Where Temple's bound loses for ¹Σ⁺, ³Σ⁺ and ³Π in BeH₂⁴⁺ (line with spacings R and 2R, R = 1.25 bohr)

Two electrons move in the continuum around fixed nuclei: H(1), H(2) and Be lie on a line in that order, with spacings R and 2R, where R = 1.25. In atomic units Ĥ = h₁ + h₂ + 1/r₁₂, with h = −∇²/2 − 1/r_H(1) − 1/r_H(2) − 4/r_Be. Energies omit the nuclear repulsion, 1/1.25 + 4/2.5 + 4/3.75 ≈ 3.467. The point group is C∞v, of whose rotations about the z axis only multiples of 45° are used to sort the states. In each of the sectors ¹Σ⁺ (totally symmetric), ³Σ⁺ and ³Π (transforming like x), the levels are E₀ ≤ E₁ ≤ …, with each multiplet counted once. How is a trial function's residual spread over kinetic energy, and what does weighting it gain?

Bounds are rounded outwards (lower ones and ρ down, upper ones up), and gaps and percentages come from the printed numbers. Gaps, w and w·m are rounded up, and shares of ‖r‖² down.

Certified lower bounds on the levels of h include −8.669 (1σ), −3.006 (2σ), −2.649 (1π), −2.528 (3σ), −2.474 (4σ), −1.709 (2π) and −1.351 (3π). Their sums bound the levels of Ĥ, as the repulsion is positive. Bazley's projection, 1/r₁₂ ≥ (Q r₁₂ Q)⁻¹ with Q spanned by the pairs of 33 orbitals, restores part of it:

sector | some low configurations without repulsion | Bazley's E₀ ≥ | Bazley's E₁ ≥
¹Σ⁺ | (1σ)² −17.338, 1σ 2σ −11.675, 1σ 3σ −11.197 | −15.143 | −11.104
³Σ⁺ | 1σ 2σ −11.675, 1σ 3σ −11.197, 1σ 4σ −11.143 | −11.122 | −10.598
³Π | 1σ 1π −11.318, 1σ 2π −10.378, 1σ 3π −10.020 | −10.497 | −9.966

For a normalized ψ of K symmetrized correlated Gaussians, λ = ⟨Ĥ⟩ is an upper bound and r = (Ĥ − λ)ψ is the residual. If λ < ρ ≤ E₁, then (Ĥ − E₀)(Ĥ − ρ) ≥ 0, which gives Temple's E₀ ≥ λ − ‖r‖²/(ρ − λ). Even with half its kinetic energy, h is certified to stay above −18.5. So with T the electrons' kinetic energy and any s > 0, Ĥ + c ≥ (T + s)/2 for c = 37 + s/2. Dividing the product by Ĥ + c discounts the residual's short wavelengths, and gives the weighted bound E₀ ≥ λ − μ(ρ + c)/(ρ − λ) for a certified μ ≥ 2⟨r|(T + s)⁻¹|r⟩. Both norms are rounded up far enough to cover the rounding of λ.

Both norms come from m(t) = ⟨r|exp(−tT)|r⟩, in which kinetic energies above about 1/t are damped: ‖r‖² = m(0), and μ must be at least 2∫exp(−st)m(t)dt over t > 0. That integrand is convex, so trapezoids overestimate it, and any μ ≥ Σ w·m will do. The weight w is exp(−st) times the lengths of the intervals beside t, with 2/s for the unbounded one. Each sector's first table has m for several bases, and that sum for the largest, all rounded up. Its second compares some smaller bases' gaps with their error, estimated by the height δ of their λ above the best one.

¹Σ⁺ has ρ = −11.104, s = 10 and c = 42:

t | m, K = 8 | m, K = 32 | m, K = 128 | w | w·m
0 | 39.5 | 4.43 | 1.17 | 5.00×10⁻⁸ | 5.85×10⁻⁸
5×10⁻⁸ | not computed | not computed | 0.342 | 2.00×10⁻⁷ | 6.84×10⁻⁸
2×10⁻⁷ | not computed | not computed | 0.0829 | 9.50×10⁻⁷ | 7.88×10⁻⁸
1×10⁻⁶ | not computed | 1.21 | 0.00590 | 4.80×10⁻⁶ | 2.84×10⁻⁸
5×10⁻⁶ | not computed | 0.432 | 0.000930 | 1.90×10⁻⁵ | 1.77×10⁻⁸
2×10⁻⁵ | 21.4 | 0.177 | 0.000319 | 9.50×10⁻⁵ | 3.04×10⁻⁸
0.0001 | 9.25 | 0.0439 | 0.000121 | 0.000480 | 5.81×10⁻⁸
0.0005 | 2.09 | 0.00948 | 5.43×10⁻⁵ | 0.00190 | 1.04×10⁻⁷
0.002 | 0.608 | 0.00251 | 2.20×10⁻⁵ | 0.00932 | 2.06×10⁻⁷
0.01 | 0.0984 | 0.000488 | 4.26×10⁻⁶ | 0.0435 | 1.86×10⁻⁷
0.05 | 0.0139 | 6.73×10⁻⁵ | 3.32×10⁻⁷ | 0.116 | 3.86×10⁻⁸
0.2 | 0.00229 | 1.13×10⁻⁵ | 2.89×10⁻⁸ | 0.0474 | 1.37×10⁻⁹

The sum is at most 8.77×10⁻⁷. With μ = 8.77×10⁻⁷ and λ = −14.99038138 the gap is 8.77×10⁻⁷·30.896/3.88638138 ≤ 0.00000698, against Temple's 1.17/3.88638138 ≤ 0.302. So E₀ ∈ [−14.99038836, −14.99038138].

K | λ | δ | ‖r‖² | μ | Temple gap/δ | weighted gap/δ
1 | −13.588 | 1.40 | 135 | 2.50 | 39 | 22
2 | −14.653 | 0.337 | 119 | 0.709 | 99 | 18
4 | −14.901 | 0.0894 | 83.2 | 0.198 | 245 | 18

³Σ⁺ has ρ = −10.598, s = 10 and c = 42:

t | m, K = 16 | m, K = 64 | m, K = 256 | w | w·m
0 | 18.7 | 3.57 | 1.11 | 2.00×10⁻⁷ | 2.22×10⁻⁷
2×10⁻⁷ | not computed | not computed | 0.239 | 1.00×10⁻⁶ | 2.39×10⁻⁷
1×10⁻⁶ | not computed | not computed | 0.0488 | 4.80×10⁻⁶ | 2.35×10⁻⁷
5×10⁻⁶ | not computed | 0.561 | 0.0104 | 1.90×10⁻⁵ | 1.98×10⁻⁷
2×10⁻⁵ | not computed | 0.294 | 0.00346 | 9.50×10⁻⁵ | 3.29×10⁻⁷
0.0001 | 3.80 | 0.121 | 0.00114 | 0.000480 | 5.48×10⁻⁷
0.0005 | 1.73 | 0.0325 | 0.000361 | 0.00190 | 6.86×10⁻⁷
0.002 | 0.736 | 0.00938 | 0.000114 | 0.00932 | 1.07×10⁻⁶
0.01 | 0.167 | 0.00186 | 2.70×10⁻⁵ | 0.0435 | 1.18×10⁻⁶
0.05 | 0.0296 | 0.000336 | 5.19×10⁻⁶ | 0.116 | 6.03×10⁻⁷
0.2 | 0.00526 | 6.12×10⁻⁵ | 7.46×10⁻⁷ | 0.0474 | 3.54×10⁻⁸

The sum is at most 5.35×10⁻⁶. With μ = 5.35×10⁻⁶ and λ = −11.117237 the gap is 5.35×10⁻⁶·31.402/0.519237 ≤ 0.000324, against Temple's 1.11/0.519237 ≤ 2.14. So E₀ ∈ [−11.117561, −11.117237].

K | λ | δ | ‖r‖² | μ | Temple gap/δ | weighted gap/δ
2 | −10.753 | 0.364 | 74.1 | 0.544 | 1313 | 303
4 | −10.972 | 0.145 | 52.5 | 0.161 | 968 | 93
8 | −11.063 | 0.0542 | 32.8 | 0.0625 | 1301 | 78
16 | −11.102 | 0.0152 | 18.7 | 0.0248 | 2441 | 102
32 | −11.1153 | 0.00194 | 10.6 | 0.00400 | 10562 | 125

³Π has ρ = −9.966, s = 10 and c = 42 (its Gaussians also reach ³Φ, which Bazley's bound puts above −9.819):

t | m, K = 16 | m, K = 64 | m, K = 256 | w | w·m
0 | 14.2 | 3.04 | 1.20 | 2.00×10⁻⁷ | 2.40×10⁻⁷
2×10⁻⁷ | not computed | not computed | 0.305 | 1.00×10⁻⁶ | 3.05×10⁻⁷
1×10⁻⁶ | not computed | not computed | 0.0649 | 4.80×10⁻⁶ | 3.12×10⁻⁷
5×10⁻⁶ | not computed | 0.241 | 0.0131 | 1.90×10⁻⁵ | 2.49×10⁻⁷
2×10⁻⁵ | 4.92 | 0.0730 | 0.00408 | 9.50×10⁻⁵ | 3.88×10⁻⁷
0.0001 | 1.48 | 0.0232 | 0.00134 | 0.000480 | 6.44×10⁻⁷
0.0005 | 0.412 | 0.00741 | 0.000401 | 0.00190 | 7.62×10⁻⁷
0.002 | 0.127 | 0.00246 | 0.000138 | 0.00932 | 1.29×10⁻⁶
0.01 | 0.0297 | 0.000709 | 3.73×10⁻⁵ | 0.0435 | 1.63×10⁻⁶
0.05 | 0.00633 | 0.000141 | 8.05×10⁻⁶ | 0.116 | 9.34×10⁻⁷
0.2 | 0.00113 | 2.48×10⁻⁵ | 1.41×10⁻⁶ | 0.0474 | 6.69×10⁻⁸

The sum is at most 6.83×10⁻⁶. With μ = 6.83×10⁻⁶ and λ = −10.488701 the gap is 6.83×10⁻⁶·32.034/0.522701 ≤ 0.000419, against Temple's 1.20/0.522701 ≤ 2.30. So E₀ ∈ [−10.489120, −10.488701].

K | λ | δ | ‖r‖² | μ | Temple gap/δ | weighted gap/δ
2 | −10.148 | 0.341 | 72.3 | 0.530 | 1165 | 274
4 | −10.395 | 0.0937 | 52.1 | 0.154 | 1296 | 123
8 | −10.470 | 0.0187 | 30.3 | 0.0293 | 3215 | 100

At most 2.72 m(t) of ‖r‖² can lie at kinetic energies T < 1/t, so the rest lies higher. That share is shown for the largest basis, using a lower bound on its ‖r‖². The table also gives the factors by which the error and the two norms fall as K grows, and the enclosure's width relative to the ionization energy (the ion's ground energy, from a separate trial function, less this level's upper bound: −8.667 + 14.990 = 6.323 for ¹Σ⁺, −8.667 + 11.117 = 2.450 for ³Σ⁺, −8.667 + 10.488 = 1.821 for ³Π).

sector | share of ‖r‖² | K | δ falls by | μ by | ‖r‖² by | width | seconds for the largest basis
¹Σ⁺ | 1 − 2.72·0.0829/1.16 ≥ 80% at T > 5000000 | 1 → 4 | 16 | 13 | 1.6 | 0.00011% | 12
³Σ⁺ | 1 − 2.72·0.0488/1.10 ≥ 87% at T > 1000000 | 8 → 32 | 28 | 16 | 3.1 | 0.013% | 40
³Π | 1 − 2.72·0.0649/1.19 ≥ 85% at T > 1000000 | 2 → 8 | 18 | 18 | 2.4 | 0.023% | 69